Orientation of BrBS in 6 kV/cm and 10 GW/cm²

Treat BrBS as a rigid linear rotor with B = 1.82 GHz. A static field of 6 kV/cm acts on its dipole of 1.78 D, and a nonresonant laser of 10 GW/cm², polarized along that field, acts on its polarizability anisotropy of 6.3 Å³ (B3LYP/def2-TZVPPD). The coupling is 0.5034 GHz per D·kV/cm and 0.3163 GHz per Å³·GW/cm². In units of B, rounded, with constants dropped and nuclear spin ignored,

H = J² − 2.95 cos θ − 10.9 cos²θ,

where θ is the angle between axis and field. The angular momentum J has projection M = 1 on the field. Bound the lowest energy E in this sector, and its ⟨cos θ⟩. All claims are about this model, not about experiment.

Bounds, including derived ones and the tabulated min U and max U, are rounded outwards (lower ones down, upper ones up). Slacks come from the printed numbers.

Put c = cos θ and write the state's θ dependence as (1 − c²)^(1/2)f(c). Then H takes f to −(1 − c²)f″ + 4cf′ + (2 − 2.95c − 10.9c²)f. Dropping the derivatives gives E ≥ −11.85, from c = 1. The field-free state f = 1 has ⟨c⟩ = 0 and ⟨c²⟩ = 0.2, so E ≤ −0.180.

For f = exp(∫W dc) the local energy is

U = 2 − 2.95c − 10.9c² + 4cW − (1 − c²)(W′ + W²),

and Barta's inequalities put E between its least and greatest values on [−1, 1]. The least is concave in W, so finding a good polynomial W is a convex problem.

W = 0.7 gives U = 1.51 − 0.15c − 10.41c², with minima −8.75 at c = −1 and −9.05 at c = 1.

W = 0.94 + 1.8c gives U = −0.6836 − 2.574c − 4.2564c² + 3.384c³ + 3.24c⁴, with minima −2.510 at c = −1 and −2.649 at c = 0.66.

W = 1.38 + 1.8c − 0.742c² gives U ≈ −1.7044 − 0.914c − 1.18768c² + 3.1872c³ + 0.64152c⁴ − 2.6712c⁵ + 0.55056c⁶, with minima −2.0975 at c = −0.76, −2.0969 at c = 0.54 and −2.0980 at c = 1.

In the table, Ritz's upper bound uses a polynomial f of one degree more than W. Degree 25 gives E ≤ −2.01342292, which is 1.83 below the field-free state's energy. Slack is the distance from min U up to that bound, relative to 1.83. The moments are those of the dual optimum, an uncertified distribution on the lowest points of U.

degree of W | min U | slack | max U | Ritz | ⟨c⟩ | ⟨c²⟩ | time
0 | −9.1 | 387% | 1.6 | −0.9 | 0.000 | 1.000 | 20 ms
1 | −2.65 | 35% | −0.3 | −1.79 | 0.542 | 0.490 | 40 ms
2 | −2.098 | 4.6% | −1.30 | −1.974 | 0.563 | 0.446 | 60 ms
3 | −2.036 | 1.2% | 2.9 | −2.0100 | 0.524 | 0.436 | 90 ms
5 | −2.0171 | 0.20% | −1.923 | −2.013411 | 0.565 | 0.434 | 100 ms
7 | −2.01441 | 0.054% | −1.977 | −2.01342291 | 0.565 | 0.433 | 200 ms
10 | −2.013462 | 0.0021% | −2.0068 | −2.01342292 | 0.565 | 0.433 | 400 ms

The state of degree 25 has ⟨c⟩ = 0.565 and ⟨c²⟩ = 0.433. Altogether −2.013462 ≤ E ≤ −2.01342292, or about −3.664 GHz for BrBS. Ritz's bound is at least as close as Barta's in every row. The constant W = 2.95/4 would make U flat, and the bound exact, if the cos²θ coupling were W² ≈ 0.544 in place of 10.9.

E is concave in the coupling x = 2.95 of cos θ, with slope −⟨cos θ⟩. Lower bounds on either side (each from its own W), with the Ritz bound at x (rounded up), therefore enclose the slope. W of degree 0 gives E ≥ −20 at x = −27.05 and E ≥ −25 at 32.95, so (−20 + 2)/30 ≤ ⟨cos θ⟩ ≤ (−2 + 25)/30, or −0.6 ≤ ⟨cos θ⟩ ≤ 0.8. W of degree 1 gives E ≥ −1.4 at x = −0.05 and E ≥ −4.4 at 5.95, so (−1.4 + 2)/3 ≤ ⟨cos θ⟩ ≤ (−2 + 4.4)/3, or 0.20 ≤ ⟨cos θ⟩ ≤ 0.80. W of degree 10 gives E ≥ −1.99653 at x = 2.92 and E ≥ −2.03045 at 2.98, so (−1.99653 + 2.01342)/0.03 ≤ ⟨cos θ⟩ ≤ (−2.01342 + 2.03045)/0.03, or 0.5630 ≤ ⟨cos θ⟩ ≤ 0.5677. The mean dipole of BrBS along the field is between 1.0021 and 1.0106 D.

Gaps and ratios use the printed bounds unless stated. Intermediate decimals and uncertified values are each rounded from full precision. The final lower bound is the table's at degree 10.